Bose–Bose mixture on the honeycomb lattice at filling 1/2 + 1/2

Each site of the infinite honeycomb lattice holds any number of bosons a and b, with n = n_a + n_b. A site has 3 neighbours.
H = −Σ_⟨ij⟩ K_ij + Σ u_i, with K_ij = a_i†a_j + ¼b_i†b_j + h.c. and u = 2n_a(n_a − 1) + 2n_b(n_b − 1) + n_a n_b.
Bound e, the lowest energy per site at mean density ⟨n_a⟩ = 1/2 and ⟨n_b⟩ = 1/2.

Bounds and percentage ranges are rounded outwards (lower ends down, upper ends up). Gaps and other percentages come from the printed numbers.

Anderson's bound writes H as a sum of overlapping cluster Hamiltonians h, each at least its lowest level. A chemical potential handles the density: replacing u by v = u + 0.9n_a − 0.2n_b shifts e by 0.35. Each h conserves N = Σ n, so small N can be diagonalized (levels at or near the minimum are rounded down, to certified floors). For the tail of large N, h is bounded by a sum of one-site floors, since K_ij ≤ κ_i + κ_j with κ = n_a + ¼n_b, and minimizing over the composition gives u ≥ (5/4)n² − 2n. Of the coefficients of n_a and n_b, the lower is used for n.
A bond has h = −K₁₂ + (1/3)(v₁ + v₂). On |a, b⟩, |ab, 0⟩ (symmetrized) it is [7/30, −5/4; −5/4, 17/30]. For N = 0…5 the lowest levels, with their (N_a, N_b), are 0, −0.7 (1, 0), −0.8611 (1, 1), −0.836 (2, 1), −0.479 (2, 2), 0.356 (3, 2). For whole n the floor is (5/12)n² − (41/30)n ≥ n − 3.35 on each end, so h ≥ N − 6.7, which is at least −0.7 from N = 6 on. So e ≥ −0.35 + 3/2 × (−0.8611) ≥ −1.642.

For the star of bonds around a site, let h be 0.58u + 0.76n_a − 0.15n_b at the centre, plus the mean of 0.42u + 0.99n_a − 1.5K over its 3 neighbours. For N = 0…7 the lowest levels, with their (N_a, N_b), are 0, −0.347 (1, 0), −0.534 (1, 1), −0.577 (1, 2), −0.5788 (2, 2), −0.505 (2, 3), −0.307 (2, 4), −0.052 (3, 4), and none is below 0.366 from there to N = 10. For whole n the floor is 0.725n² − 1.9n ≥ 0.6n − 2.1 on the centre and 0.175n² − 0.45n ≥ 0.6n − 1.575 on each of 3 tips, so h ≥ 0.6N − 6.825, which is at least −0.225 from N = 11 on. The stars add up to H with u replaced by u + 1.75n_a − 0.15n_b, so e ≥ −0.8 − 0.5788 ≥ −1.379.

Trial states bound e from above. The best Gutzwiller product of one-site states that was found has probabilities P(0), P(1), … ≈ 0.250, 0.522, 0.206, 0.021, 0.001, <0.001, … with |⟨a⟩| = 0.68 and |⟨b⟩| = 0.59. From its unrounded amplitudes, on-site energy 0.4654 and hopping −1.6368 give e ≤ −1.171. Products of clusters of 2 sites, holding 1/3 of the bonds, give −1.187. Those of 3 sites, holding 4/9 of the bonds, give −1.193.

In the table, a cluster's bonds first have equal weights within a class, each with its share of its ends. Then each u, n_a, n_b and bond gets its own weight. The chemical potential is optimized for every entry. Sectors up to the listed N are certified one by one, on symmetric states, which hold the lowest level by Perron–Frobenius. Gaps from the reweighted bounds to −1.193 are relative to T = 1.64, the size of the hopping energy in the cluster product.
clusters | sites | N ≤ | states in the largest sector | e ≥ (equal) | e ≥ (reweighted) | gap | seconds
bonds | 2 | 18 | 50 | −1.642 | −1.642 | 27% | 0.8
pairs of adjacent bonds | 3 | 10 | 225 | −1.426 | −1.423 | 14% | 1
stars | 4 | 12 | 1307 | −1.381 | −1.379 | 11% | 3

Once averaged over the lattice's symmetries, a state has the same ⟨n⟩, ⟨u⟩ and ⟨K⟩ throughout each class, and reweighting exploits that. The optimum of the equally weighted stars has these uncertified averages:
part | averages | its best share of the class's u or K
α: 1 site of degree 3 | ⟨n⟩ = 1.00, ⟨u⟩ = 0.387 | 0.58
β: 3 sites of degree 1 | ⟨n⟩ = 1.00, ⟨u⟩ = 0.340 | 0.42
3 bonds α–β | ⟨K⟩ = 1.16 | 1.00
After reweighting, ⟨u⟩ = 0.365 on sites and ⟨K⟩ = 1.16 on bonds. Leaving the weights of n or of u unoptimized gives −1.379 or −1.381. With all weights free, also making equivalent sites agree on every P(n) up to n = 4 adds nothing visible. At the reweighted optimum (−1.379) the 4-site cluster has N = 4, and P(n) ≈ 0.238, 0.537, 0.212, 0.013, <0.001, … on a site of degree 3, against 0.247, 0.526, 0.206, 0.020, 0.001, <0.001, … in the cluster product. Thus −1.379 ≤ e ≤ −1.193, and the Gutzwiller bound is too high by 1.3% to 13% of T.

With the hopping scaled by s, using reweighted stars:
s | e ≥ | Gutzwiller e ≤
1/4 | −0.169 | −0.084
1/2 | −0.536 | −0.397
3/4 | −0.949 | −0.771
5/4 | −1.819 | −1.587
3/2 | −2.265 | −2.013
2 | −3.169 | −2.886
As e is concave in s, the true hopping energy at s = 1 is at least (−3.169 + 1.193)/1 = −1.976 and at most (−1.193 + 0.169)/0.75 < −1.365.